3 to 27 fermions held together by softened gravity

N identical fermions move in the three-dimensional continuum at zero total momentum, with H = Σpᵢ²/2m + Σv(rᵢⱼ) over all pairs and v(r) = −erf(0.25r)/r. Units are ħ = m = 1. They have two spin states. Bound the bottom E of the spectrum when these hold 2 + 1, 7 + 5 or 20 + 7 particles.

Bounds are rounded outwards (lower ones down, upper ones up), with each boson energy in the summary rounded up. Gaps come from the printed numbers.

Pairs. At zero total momentum H is the sum over pairs of ap² + v with a = 2/N (Hall–Post), so an even pair is above that operator's lowest even level, and an odd pair above its lowest odd one (0 if there is none). Even pairs outnumber odd ones by at most Σ(column − row) over the Young diagram whose columns are the spin populations.
Stars. H is also half the sum, over each choice of a central particle, of the others moving independently around it in ap² + v with a = 1/(N − 1) (Lévy-Leblond). They must fill its levels by Pauli's rule. Let Fₙ be the sum of the lowest n states; labels such as 1p count the levels within a partial wave. A spin state with n particles then contributes [(N − n)Fₙ + nFₙ₋₁]/2.
Upper bounds come from determinants of oscillator orbitals, the lowest being exp(−r²/2s), filled in the order x, y, z, xx, xy, xz, yy, …. With Q quanta, their internal kinetic energy is (Q + (3/2)(N − 1))/2s, and their potential energy is a sum of Talmi integrals Iₖ, the means of v in the densities r²ᵏ exp(−r²/2s). As v is concave in r², any tangent α + λr² lies above it, and that solvable problem bounds E from the same side (envelope theory).

N = 2 + 1. At a = 2/3 the even and odd levels are at least −0.1395 and −0.0772. The diagram gives 0, so on average at least 1.5 of the 3 pairs are odd, and E ≥ 1.5 × (−0.1395) + 1.5 × (−0.0772) ≥ −0.3251. At a = 1/2 the lowest states are at or above −0.1537 (1s) and −0.0930 (1p ×3), so E ≥ 0.5 F₂ + 2 F₁ = 0.5 × (−0.2467) + 2 × (−0.1537) ≥ −0.4308. The determinant has Q = 1 and ⟨H⟩ = 2/s + (3/2)I₀ + (3/2)I₁. At s = 12.1, I₀, I₁, … ≈ −0.17797, −0.14226, so ⟨H⟩ ≈ 0.1653 − 0.4803 and E ≤ −0.3150. The tangent at r = 6.39 has α ≈ −0.21815 and λ ≈ 0.0016014, so E ≤ 3α + 4√(6λ) ≤ −0.2623.

N = 7 + 5. At a = 1/6 the even and odd levels are at least −0.1999 and −0.1533. The diagram gives −26, so at least 46 of the 66 pairs are odd, and E ≥ 20 × (−0.1999) + 46 × (−0.1533) ≥ −11.05. At a = 1/11 the lowest states are at or above −0.2192 (1s), −0.1816 (1p ×3), −0.1525 (2s) and −0.1479 (1d ×5), so E ≥ 2.5 F₇ + 3.5 F₆ + 3.5 F₅ + 2.5 F₄ = 2.5 × (−1.2123) + 3.5 × (−1.0644) + 3.5 × (−0.9165) + 2.5 × (−0.7640) ≥ −11.88. The determinant has Q = 14 and ⟨H⟩ = 15.25/s + (861/64)I₀ + (633/16)I₁ − (93/32)I₂ + (213/16)I₃ + (165/64)I₄. At s = 4.44, I₀, I₁, … ≈ −0.22622, −0.19931, −0.17816, −0.16130, −0.14768, so ⟨H⟩ ≈ 3.435 − 12.939 and E ≤ −9.50. The tangent at r = 4.62 has α ≈ −0.2543 and λ ≈ 0.002811, so E ≤ 66α + 30.5√(24λ) ≤ −8.86.

N = 20 + 7. At a = 2/27 the even and odd levels are at least −0.2247 and −0.1901. The diagram gives −204, so on average at least 277.5 of the 351 pairs are odd, and E ≥ 73.5 × (−0.2247) + 277.5 × (−0.1901) ≥ −69.27. At a = 1/26 the lowest states are at or above −0.2397 (1s), −0.2133 (1p ×3), −0.1905 (2s), −0.1885 (1d ×5), −0.1686 (2p ×3) and −0.1652 (1f ×7), so E ≥ 3.5 F₂₀ + 10 F₁₉ + 10 F₇ + 3.5 F₆ = 3.5 × (−3.6748) + 10 × (−3.5096) + 10 × (−1.4471) + 3.5 × (−1.2586) ≥ −66.84. The determinant has Q = 54 and ⟨H⟩ = 46.5/s + (4655/128)I₀ + (27609/128)I₁ − (10485/64)I₂ + (21185/64)I₃ − (24213/128)I₄ + (15477/128)I₅. At s = 2.72, I₀, I₁, … ≈ −0.24369, −0.22308, −0.20561, −0.19070, −0.17791, −0.16687, so ⟨H⟩ ≈ 17.10 − 72.94 and E ≤ −55.84. The tangent at r = 4.15 has α ≈ −0.26194 and λ ≈ 0.0032089, so E ≤ 351α + 93√(54λ) ≤ −53.22.

Summary. The first bound puts every pair in the even level. The gap is between the best lower bound and the upper one, relative to the size of the lower bound.
N | no Pauli rule | parity | stars | upper bound | gap
2 + 1 | −0.4185 | −0.3251 | −0.4308 | −0.3150 | 3.1% (parity)
7 + 5 | −13.20 | −11.05 | −11.88 | −9.50 | 14% (parity)
20 + 7 | −78.87 | −69.27 | −66.84 | −55.84 | 16% (stars)
Subtracting the energy of a Gaussian state of as many bosons proves that antisymmetry costs at least −0.3251 + 0.4143 = 0.0892 for N = 3, −11.05 + 13.17 = 2.12 for N = 12 and −66.84 + 78.83 = 11.99 for N = 27.